A moment hierarchy for spins 3/2 on a ring of 3 linked tetrahedra

All 12 sites have spin s = 3/2. H = Σ J Sᵢ·Sⱼ over 21 bonds:
J = 1 on 1–2, 1–3, 1–4, 2–3, 2–4, 3–4, 5–6, 5–7, 5–8, 6–7, 6–8, 7–8, 9–10, 9–11, 9–12, 10–11, 10–12, 11–12
J = −1 on 1–12, 4–5, 8–9
It has 1.7×10⁷ states and 48 site symmetries. Enclose its ground-state energy E₀.

Bounds are rounded outwards (lower ones down, upper ones up). Gaps and percentages come from the printed bounds.

Luttinger–Tisza. As a matrix, J + diag(μ) ⪰ 0 for μ = 2 on {1,4,5,8,9,12} and 1 on {2,3,6,7,10,11}. Then H + ½Σ μSᵢ² is a sum of squares, and E₀ ≥ −½Σ μ s(s+1) = −½(6×2×3.75 + 6×1×3.75) ≥ −33.750. With s² instead, unentangled states have ⟨H⟩ ≥ −20.250.

Or split H into solvable pieces and their symmetry images, and add up the minima. S(A) sums the spins on the sites A:
  0.5 S(1,2,3,4)² ≥ 0; likewise S(5,6,7,8)² and S(9,10,11,12)²
  −S₁·S₁₂ ≥ −(3/2)×(3/2) = −2.25; likewise S₄·S₅ and S₈·S₉
Subtract the squares' s(s+1) terms, 6×3.75 = 22.5. So E₀ ≥ −3×2.25 − 22.5 = −29.25. Luttinger–Tisza's optimum would make −S₁·S₁₂ ≈ −3.8, below its minimum.

From above, couple spins of sizes a and b to c (a ⊗ b → c), step by step. In a coupled state Sᵢ acts as gᵢS(A) (projection theorem), with g = 1 at first. Joining A to B adds the energy K times the product S(A)·S(B), where K = Σ J gᵢgⱼ over the bonds between them:
  Align S(2,3) to 3: g = 1/2, inner bonds 1×2.25 = 2.25.
  Align S(4,5,12) to 9/2: g = 1/3, inner bonds −1×2.25 = −2.25.
  Align S(8,9) to 3: g = 1/2, inner bonds −1×2.25 = −2.25.
  S₁₀ with S₁₁, 3/2 ⊗ 3/2 → 0: product (0 − 3.75 − 3.75)/2 = −3.75, K = 1, energy −3.75.
  S₆ with S₇, 3/2 ⊗ 3/2 → 0: product (0 − 3.75 − 3.75)/2 = −3.75, K = 1, energy −3.75.
  S₁ with S(2,3), 3/2 ⊗ 3 → 3/2: product (3.75 − 3.75 − 12)/2 = −6, K = 2×1×(1/2) = 1, energy −6; g scales by (3.75 − 6)/3.75 = −3/5 and 8/5.
  S(1,2,3) with S(4,5,12), 3/2 ⊗ 9/2 → 3: product (12 − 3.75 − 24.75)/2 = −8.25, K = 1×(−3/5)×(1/3) − 1×(−3/5)×(1/3) + 2×1×(1/3)×(4/5) = 8/15, energy −4.4; g scales by (3.75 − 8.25)/12 = −3/8 and 11/8.
  S(1…5,12) with S(8,9), 3 ⊗ 3 → 0: product (0 − 12 − 12)/2 = −12, K = 2×1×(11/24)×(1/2) = 11/24, energy −5.5.
So E₀ ≤ 2.25 − 2×2.25 − 2×3.75 − 6 − 4.4 − 5.5 = −25.65, with S = 0.

Matrix-product states of spin 0 keeping 10, 30 and 44 multiplets (1 s) certify E₀ ≤ −26.829, −26.840 and −26.840. From below, minimize ⟨H⟩ over moments that obey ⟨O†O⟩ ≥ 0 for O in a growing span of operators, and two commutator conditions that any ground state meets. Quadratics are Sᵢ·Sⱼ, Sᵢ×Sⱼ and the symmetric traceless tensors SᵢᵃSⱼᵇ (also with i = j). Gaps are relative to the best trial energy, −26.840:
  the identity and the 12 spins, which is Luttinger–Tisza with the best μ (9 moments, <0.1 s): E₀ ≥ −33.750, gap 26%
  + quadratics on the 21 bonds (84 moments, 0.1 s): E₀ ≥ −27.346, gap 1.9%
  + quadratics on 39 pairs within distance 2 (152 moments, 0.2 s): E₀ ≥ −27.213, gap 1.4%
  + quadratics on all 66 pairs (176 moments, 0.3 s): E₀ ≥ −27.150, gap 1.2%
  + ⟨[H, Sᵢ·Sⱼ×Sₖ]⟩ = 0 (176 moments, 0.2 s): E₀ ≥ −27.125, gap 1.1%
  + ⟨[O†, [H, O]]⟩ ≥ 0 (176 moments, 1 s): E₀ ≥ −27.049, gap 0.78%
  + Sᵢ(Sⱼ·Sₖ) and Sᵢ·Sⱼ×Sₖ on connected sites (658 moments, 1 s): E₀ ≥ −26.892, gap 0.19%
So −2.2410 ≤ E₀/12 ≤ −2.2366. Entanglement gains at least −20.25 + 26.84 = 6.59, and the enclosure's width, 0.052, is 0.79% of that.

The quadratics gain 6.6 in reaching −27.150. That bound falls to −28.044 (14% of the gain lost) without Sᵢ·Sⱼ, falls to −31.883 (72% of the gain lost) without Sᵢ×Sⱼ and falls to −27.169 (under 1% of the gain lost) without the tensors.

Uncertified mean ⟨Sᵢ·Sⱼ⟩ in the last relaxation (trial state in brackets), for 51 of the 66 pairs:
  distance 1: −1.03 (−0.95) on 12 pairs like 1–2, −1.21 (−1.40) on 3 pairs like 1–4, 2.00 (2.00) on 3 pairs like 1–12, −1.61 (−1.75) on 3 pairs like 2–3
  distance 2: −0.76 (−0.85) on 6 pairs like 1–5, −0.74 (−0.70) on 12 pairs like 1–10
  distance 3: 0.59 (0.65) on 12 pairs like 1–6
The pieces' gap of 9.0% arises as the trial state's unrounded correlations give 0.5 S(1,2,3,4)² ≈ 0.55 against 0 and −S₁·S₁₂ ≈ −2.00 against −2.25.

With ⟨H⟩ at most the trial energy, quadratics and commutators certify that in any ground state ⟨Sᵢ·Sⱼ⟩, averaged over the 3 pairs like 1–12, is in [1.88, 2.1], out of [−3.75, 2.25]. Likewise S(S+1) ≤ 1.6, so the total spin is 0.